Completing the square for a hindered plane rotor

(a) A plane rotor has H = −d²/dθ² + V with V = −(1/4) cos 2θ + (1/4) cos 3θ, on 2π-periodic functions and in units of its rotational constant. E₀ is its lowest energy. Bound E₀ from below by factorizing H, and from above by a trial state.
(b) As in (a), with V = −(1/4) cos 2θ + (1/2) cos 3θ.

Bounds are rounded outwards (lower ones down, upper ones up). Gaps, and the percentages by which bounds miss, come from the rounded numbers as printed.

(a) The ground state has no node, so work among states even in θ. With c = cos θ ∈ [−1, 1], V = c³ − c²/2 − 3c/4 + 1/4.

For real W(θ), integrating ‖ψ′ + Wψ‖² by parts gives H = A†A + U, with A = d/dθ + W and U = V + W′ − W². As A†A ≥ 0, E₀ ≥ inf U, and a number lies under U if the difference can be written with no negative term.

With W = ac² sin θ, U = a²c⁶ − a²c⁴ + (3a + 1)c³ − c²/2 − (2a + 3/4)c + 1/4, and inf U is largest near a = −0.250. For W = −(c²/4) sin θ,
  W′ = c/2 − 3c³/4 and W² = c⁴/16 − c⁶/16
  U = c⁶/16 − c⁴/16 + c³/4 − c²/2 − c/4 + 1/4
  U + 1/4 = c⁶/16 − c⁴/16 + c³/4 − c²/2 − c/4 + 1/2 = (c + 1)(1 − c)[(1 − c)[(c + 1)(c²/16 + 1/16) + 1/4] + 3/16] ≥ 0
so E₀ ≥ −1/4 = −0.25.

With W = (bc² + ac) sin θ, U = b²c⁶ + 2abc⁵ + (a² − b²)c⁴ + (−2ab + 3b + 1)c³ + (−a² + 2a − 1/2)c² − (2b + 3/4)c + 1/4 − a, and inf U is largest near a = 0.292 and b = −0.348. For W = (3c/10 − 7c²/20) sin θ,
  W′ = −21c³/20 + 3c²/5 + 7c/10 − 3/10 and W² = −49c⁶/400 + 21c⁵/100 + 13c⁴/400 − 21c³/100 + 9c²/100
  U = 49c⁶/400 − 21c⁵/100 − 13c⁴/400 + 4c³/25 + c²/100 − c/20 − 1/20
  U + 13/200 = (c − 1/3)²[(49/400)(c² − 11c/21 − 2/3)² + (c + 1)(31/10800 − 7c/3600) + 809/32400] + (427/72900 − 77c/16200) ≥ 0
so E₀ ≥ −13/200 = −0.065.

Upper bound. The mean energy of any trial state is at least E₀. Take ψ = 1 + c/10, so that ψ′ = −(1/10) sin θ. Averaging over the normalized measure, ⟨cⁿ⁺²⟩/⟨cⁿ⟩ = (n + 1)/(n + 2) and odd moments vanish, so ⟨c²⟩ = 1/2 and ⟨c⁴⟩ = 3/8. Then
  norm = ⟨c²/100 + c/5 + 1⟩ = 1/200 + 1 = 201/200
  kinetic = ⟨−c²/100 + 1/100⟩ = −1/200 + 1/100 = 1/200
  potential = ⟨c⁵/100 + 39c⁴/200 + 357c³/400 − 259c²/400 − 7c/10 + 1/4⟩ = 117/1600 − 259/800 + 1/4 = −1/1600
and E₀ ≤ (1/200 − 1/1600)/(201/200) = 7/1608 < 0.005.

A more flexible state does better. Take ψ = 1 + c²/5, so that ψ′ = −(2c/5) sin θ. With ⟨c⁶⟩ = 5/16 as well,
  norm = ⟨c⁴/25 + 2c²/5 + 1⟩ = 3/200 + 1/5 + 1 = 243/200
  kinetic = ⟨−4c⁴/25 + 4c²/25⟩ = −3/50 + 2/25 = 1/50
  potential = ⟨c⁷/25 − c⁶/50 + 37c⁵/100 − 19c⁴/100 + 7c³/10 − 2c²/5 − 3c/4 + 1/4⟩ = −1/160 − 57/800 − 1/5 + 1/4 = −11/400
and E₀ ≤ (1/50 − 11/400)/(243/200) = −1/162 < −0.006.

So −0.065 ≤ E₀ ≤ −0.006, a gap of 12% of the zero-point energy (0.489). Numerically (uncertified) E₀ ≈ −0.0113. On the same scale the lower bounds −0.250 and −0.065 miss it by 49% and 11%, and the upper bounds 0.005 and −0.006 by 3.3% and 1.1%. In the numerical state, and for the last W, ⟨A†A⟩ makes up 6% of E₀ + 13/200 and ⟨U + 13/200⟩ the other 94%.

(b) With c = cos θ ∈ [−1, 1], V = 2c³ − c²/2 − 3c/2 + 1/4.

With W = ac² sin θ, U = a²c⁶ − a²c⁴ + (3a + 2)c³ − c²/2 − (2a + 3/2)c + 1/4, and inf U is largest near a = −0.486. For W = −(9c²/20) sin θ,
  W′ = 9c/10 − 27c³/20 and W² = 81c⁴/400 − 81c⁶/400
  U = 81c⁶/400 − 81c⁴/400 + 13c³/20 − c²/2 − 3c/5 + 1/4
  U + 3/10 = (c + 1)[(c − 2/3)²[(c + 1)[(81/400)(c − 1/3)² + 9/80] + 873/21200] + (9409/21200)(c − 100/97)²] ≥ 0
so E₀ ≥ −3/10 = −0.3.

With W = (bc² + ac) sin θ, U = b²c⁶ + 2abc⁵ + (a² − b²)c⁴ + (−2ab + 3b + 2)c³ + (−a² + 2a − 1/2)c² − (2b + 3/2)c + 1/4 − a, and inf U is largest near a = 0.351 and b = −0.706. For W = (c/3 − 2c²/3) sin θ,
  W′ = −2c³ + 2c²/3 + 4c/3 − 1/3 and W² = −4c⁶/9 + 4c⁵/9 + c⁴/3 − 4c³/9 + c²/9
  U = 4c⁶/9 − 4c⁵/9 − c⁴/3 + 4c³/9 + c²/18 − c/6 − 1/12
  U + 1/8 = (c − 1/2)²[(c − 3/4)²[(4/9)(c + 3/4)² + 5/198] + (1/33)(c + 5/8)²] ≥ 0
so E₀ ≥ −1/8 = −0.125.

Upper bound. Take ψ = 1 + c/8, so that ψ′ = −(1/8) sin θ. Averaging over the normalized measure, ⟨cⁿ⁺²⟩/⟨cⁿ⟩ = (n + 1)/(n + 2) and odd moments vanish, so ⟨c²⟩ = 1/2 and ⟨c⁴⟩ = 3/8. Then
  norm = ⟨c²/64 + c/4 + 1⟩ = 1/128 + 1 = 129/128
  kinetic = ⟨−c²/64 + 1/64⟩ = −1/128 + 1/64 = 1/128
  potential = ⟨c⁵/32 + 63c⁴/128 + 237c³/128 − 223c²/256 − 23c/16 + 1/4⟩ = 189/1024 − 223/512 + 1/4 = −1/1024
and E₀ ≤ (1/128 − 1/1024)/(129/128) = 7/1032 < 0.007.

So −0.125 ≤ E₀ ≤ 0.007, a gap of 18% of the zero-point energy (0.728). Numerically (uncertified) E₀ ≈ −0.0219. On the same scale the lower bounds −0.300 and −0.125 miss it by 38% and 14%, and the upper by 4.0%. In the numerical state, and for the last W, ⟨A†A⟩ makes up 10% of E₀ + 1/8 and ⟨U + 1/8⟩ the other 90%.